Handy–Bessis bounds for the potential 1.6x³ + 1.6x on −1 < x < 2

A particle is held in −1 < x < 2 by hard walls, where ψ = 0. It has H = p² + V, with V = 1.6x³ + 1.6x and ħ = 2m = 1. Bound the lowest level, E₀.

Bounds, including derived ones, are rounded outwards (lower ones down, upper ones up). Widths and widening factors come from the printed numbers.

The lowest state has no node, so μₜ = ∫xᵗψ dx are the moments of a positive measure. For a test function h, (H − E)h = R with
  R = −h″ + (1.6x³ + 1.6x − E)h.
At E = E₀, ∫Rψ dx = −σ₋h(−1) − σ₊h(2), where σ₋ = |ψ′| at x = −1 and σ₊ = |ψ′| at x = 2. Taking h = xᵗ gives
  1.6μₜ₊₃ + 1.6μₜ₊₁ − Eμₜ − t(t − 1)μₜ₋₂ + σ₋·(−1)ᵗ + σ₊·2ᵗ = 0
With μ₀ = 1, in terms of E, μ₁, μ₂, μ₃ and μ₄,
  σ₊ = (5E − 8μ₁ + 5Eμ₁ − 8μ₂ − 8μ₃ − 8μ₄)/15
  σ₋ = (10E − 16μ₁ − 5Eμ₁ + 8μ₂ − 16μ₃ + 8μ₄)/15
  μ₅ = 1.25 − 1.25E + 2μ₁ − 0.625Eμ₁ + μ₂ + 0.625Eμ₂ + μ₃ + μ₄
  μ₆ = −1.25E + 5.75μ₁ − 1.875Eμ₁ + 3μ₂ + 2μ₃ + 0.625Eμ₃ + 2μ₄

Their Hankel matrix must be positive, also when weighted by 2 + x − x². Where that fails, some h has R > 0 and is not negative at a wall, which the integral above forbids at E₀. At E = 1.4,
  h = x³ − 3x² + 0.2x + 4.24
  h″ = 6x − 6
  R = 1.6x⁶ − 4.8x⁵ + 1.92x⁴ + 0.584x³ + 4.52x² + 0.504x + 0.064
R is positive for −1 < x < 2, with minimum 0.050 at x ≈ −0.0562. As h > 0 too, the local energy E + R/h exceeds E, and E₀ > 1.4 (Barta).
At E = 1.85,
  h = −x⁵ + 2.5x⁴ + 5x³ − 16x² − 0.5x + 17.1
  h″ = −20x³ + 30x² + 30x − 32
  R = −1.6x⁸ + 4x⁷ + 6.4x⁶ − 19.75x⁵ + 2.575x⁴ + 12.51x³ − 1.2x² − 1.715x + 0.365
R is positive for −1 < x < 2, with minimum 0.048 at x ≈ 0.261. Also h > 0, so E₀ > 1.85.
At E = 2.02,
  h = x⁵ − 2.5x⁴ − 3.7x³ + 13x² + 0.2x − 12.95
  h″ = 20x³ − 30x² − 22.2x + 26
  R = 1.6x⁸ − 4x⁷ − 4.32x⁶ + 14.78x⁵ − 0.55x⁴ − 12.446x³ + 4.06x² + 1.076x + 0.159
R is positive for −1 < x < 2, with minimum 0.10 at x ≈ −0.0934. Here h(−1) = 0.05 and h(2) = 1.85, and h changes sign at x ≈ 1.68 and just inside the wall. Kept only where h < 0, so that hR < 0, the test function is a trial state of energy below E, so E₀ < 2.02.
The table has the best bounds found as more moments are used, each with an exactly checked h. Diagonalization guides the search for E. The interval's width is relative to the first excitation energy, E₁ − E₀ ≈ 4.63.

moments up to | matrix size | E₀ | width | seconds
x⁴ | 3 | ≥ −3.3 | — | 0.04
x⁶ | 4 | ≥ 1.52 | — | 0.05
x⁸ | 5 | [1.871, 2.00] | 0.028 | 0.06
x¹⁰ | 6 | [1.872, 1.99] | 0.025 | 0.07
x¹² | 7 | [1.903, 1.922] | 0.0041 | 0.08
x¹⁴ | 8 | [1.91417, 1.91497] | 1.7×10⁻⁴ | 0.09
x¹⁶ | 9 | [1.91440, 1.91458] | 3.9×10⁻⁵ | 0.1
x²⁰ | 11 | [1.91450416, 1.91450489] | 1.6×10⁻⁷ | 0.2

With moments up to x⁸: leaving out the matrix weighted by 2 + x − x² widens the interval to [1.57, 2.02], by a factor of 3.5. Leaving out the sign of σ₋ and σ₊ widens the interval to [1.871, 2.07], by a factor of 1.5.

E₀ is concave in the coefficient of x in V, with slope ⟨x⟩. The same method gives E₀ ≥ 1.8835326 at 1.3 and E₀ ≥ 1.9376837 at 1.9. The chords to E₀ ≤ 1.91450489 at 1.6 put ⟨x⟩ in [0.077, 0.104], and diagonalization gives 0.090.

Let E* be the lowest level for V = 1.6x³ + 0.8x. With test functions h,
  R = −h″ + (1.6x³ + 0.8x − E)h
  1.6μₜ₊₃ + 0.8μₜ₊₁ − Eμₜ − t(t − 1)μₜ₋₂ + σ₋·(−1)ᵗ + σ₊·2ᵗ = 0
  σ₊ = (5E − 4μ₁ + 5Eμ₁ − 4μ₂ − 8μ₃ − 8μ₄)/15
  σ₋ = (10E − 8μ₁ − 5Eμ₁ + 4μ₂ − 16μ₃ + 8μ₄)/15
  μ₅ = 1.25 − 1.25E + μ₁ − 0.625Eμ₁ + 0.5μ₂ + 0.625Eμ₂ + 1.5μ₃ + μ₄
At E = 1.6,
  h = −x⁵ + 10x⁴ + 8x³ − 70x² + 19.4x + 86.6
  h″ = −20x³ + 120x² + 48x − 140
  R = −1.6x⁸ + 16x⁷ + 12x⁶ − 102.4x⁵ + 21.44x⁴ + 89.76x³ + 7.52x² − 9.76x + 1.44
R is positive for −1 < x < 2, with minimum 0.44 at x ≈ 0.164. Also h > 0, so E* > 1.6.
At E = 2,
  h = x⁵ − 4x⁴ − 3x³ + 20.7x² − 2.6x − 21.2
  h″ = 20x³ − 48x² − 18x + 41.4
  R = 1.6x⁸ − 6.4x⁷ − 4x⁶ + 27.92x⁵ + 1.44x⁴ − 31.36x³ + 4.52x² + 6.24x + 1
R is positive for −1 < x < 2, with minimum 0.17 at x ≈ −0.219. Here h(−1) = 0.1 and h(2) = 0.4, and h changes sign at x ≈ 1.65 and just inside the wall, so E* < 2.
Moments up to x²⁰ put E* in [1.81350868, 1.81350929], and E* − E₀ in [−0.10099621, −0.10099487].